The spin of six strongly repelling electrons on a seven-site cluster with 11 bonds

The seven sites have one orbital each, and the 11 bonds are 1–2–…–7, 1–5, 1–7, 2–6, 3–6 and 4–7. The Hamiltonian is H = −t Σ hᵢⱼ + U Σ nᵢ↑nᵢ↓, where hᵢⱼ = Σσ (c†ᵢσ cⱼσ + h.c.) hops along a bond. Here t = −1, so energies are in units of |t|.

This finite Hubbard model holds six electrons, and E(S) is its lowest energy with total spin S. Which spin does the ground state have at large U, and from which U on can that be proved?

Each U that suffices for the proof is rounded up, as are bounds marked ≤, and any U up to which a trial state wins is rounded down. Ratios and percentages come from the printed numbers.

The one-electron levels are −2.83436, −1.61803, −0.24579, 0, 0.61803, 0.90381 and 3.17634. The fully polarized state fills the lowest six, for an energy of −3.1763 at any U. There is one hole, and the product of the matrix elements −t is positive around every loop, so Nagaoka's theorem puts that state among the lowest at U = ∞. Let T be the hopping, P project on states with no doubly occupied site, and Q = 1 − P. At U = ∞ only PTP is left.

S | multiplets in P | in Q | lowest of T | lowest of PTP
0 | 35 | 455 | −9.3964 | −2.6517
1 | 63 | 525 | −9.1506 | −2.8181
2 | 35 | 105 | −6.9145 | −2.9972
3 | 7 | 0 | −3.1763 | −3.1763

The septet wins at U = ∞, and since that state feels no repulsion, its energy E* ≈ −3.1763 is an upper bound at every U. For another spin, let γ be the height of PTP above E*, and κ the depth of T below E*, so that Q(H − E*)Q ≥ U − κ. With B = QTP, the Schur complement shows that this spin lies above E* once U > κ + ‖B(PTP − E*)⁻¹B†‖, and more crudely once U > κ + ‖B‖²/γ. For S = 1 the crude value is about 5.9743 + 21.47/0.3582. Keeping all of QHQ gives the exact U at which the spin passes E*. Each value is rounded up and verified (0.6 s in all), and covers every larger U.

S | κ | γ | ‖B‖² | U that suffices: crude | with the resolvent | with all of QHQ
0 | 6.2201 | 0.5246 | 25.11 | 54.1 | 36.8 | 29.9
1 | 5.9743 | 0.3582 | 21.47 | 66.0 | 41.8 | 35.6
2 | 3.7382 | 0.1791 | 14.12 | 82.6 | 33 | 28.8

So the ground state is a septet for every U ≥ 35.6. The crude test asks for 2.3 times that, and the resolvent for 1.17 times. The limit is set by S = 1, although S = 2 comes closer at U = ∞. Trial states show where full polarization fails. Moving the top electron to the lowest orbital with its spin reversed gains 3.7382, and costs U times the double occupancy Σ⟨nᵢ↑⟩⟨nᵢ↓⟩ = 2×0.7929×0.1502 + 2×0.6212×0.0495 + 2×0.7242×0.1917 + 0.7233×0.2172 ≈ 0.734. A Gutzwiller factor g on the doubly occupied amplitudes trades one for the other.

g | ⟨T⟩ − E* ≤ | double occupancy ≤ | beats E* for U <
1 | −3.7381 | 0.73444 | 5.08
0.7 | −3.5603 | 0.57540 | 6.18
0.5 | −3.0505 | 0.40878 | 7.46
0.3 | −1.9129 | 0.19930 | 9.59
0.2 | −1.0573 | 0.09961 | 10.61
0.1 | −0.0713 | 0.02692 | 2.64
0.05 | 0.4316 | 0.00687 | never

The best state with one reversed spin beats E* up to U = 28.7, and one with S = 1 up to 35.5. The threshold for full polarization therefore lies between 35.5 and 35.6. The table's best Gutzwiller state gets to 30% of the latter. Uncertified values of E(S) − E*, for the spins that depend on U, are:

U | S = 0 | S = 1 | S = 2
1 | −4.946 | −4.970 | −3.043
2 | −4.119 | −4.115 | −2.440
5 | −2.477 | −2.355 | −1.235
10 | −1.198 | −1.081 | −0.472
20 | −0.314 | −0.325 | −0.087
50 | 0.255 | 0.115 | 0.078
100 | 0.417 | 0.248 | 0.129

Other electron numbers N < 7 go the same way.

N | E* | other S | κ | γ | ‖B‖² | U with the resolvent | with all of QHQ
2 | −4.6728 (S = 0) | 1 | −0.2204 | 0.2204 | 0.00 | 0 | 0
3 | −5.8115 (S = 1/2) | 3/2 | −1.1133 | 1.1133 | 0.00 | 0 | 0
4 | −5.4436 (S = 0) | 1 | 2.0889 | 0.1037 | 16.23 | 73.5 | 68.6
4 | the same | 2 | −0.7454 | 0.7454 | 0.00 | 0 | 0
5 | −4.6459 (S = 1/2) | 3/2 | 2.8866 | 0.0976 | 16.08 | 59.1 | 54
5 | the same | 5/2 | −0.5658 | 0.5658 | 0.00 | 0 | 0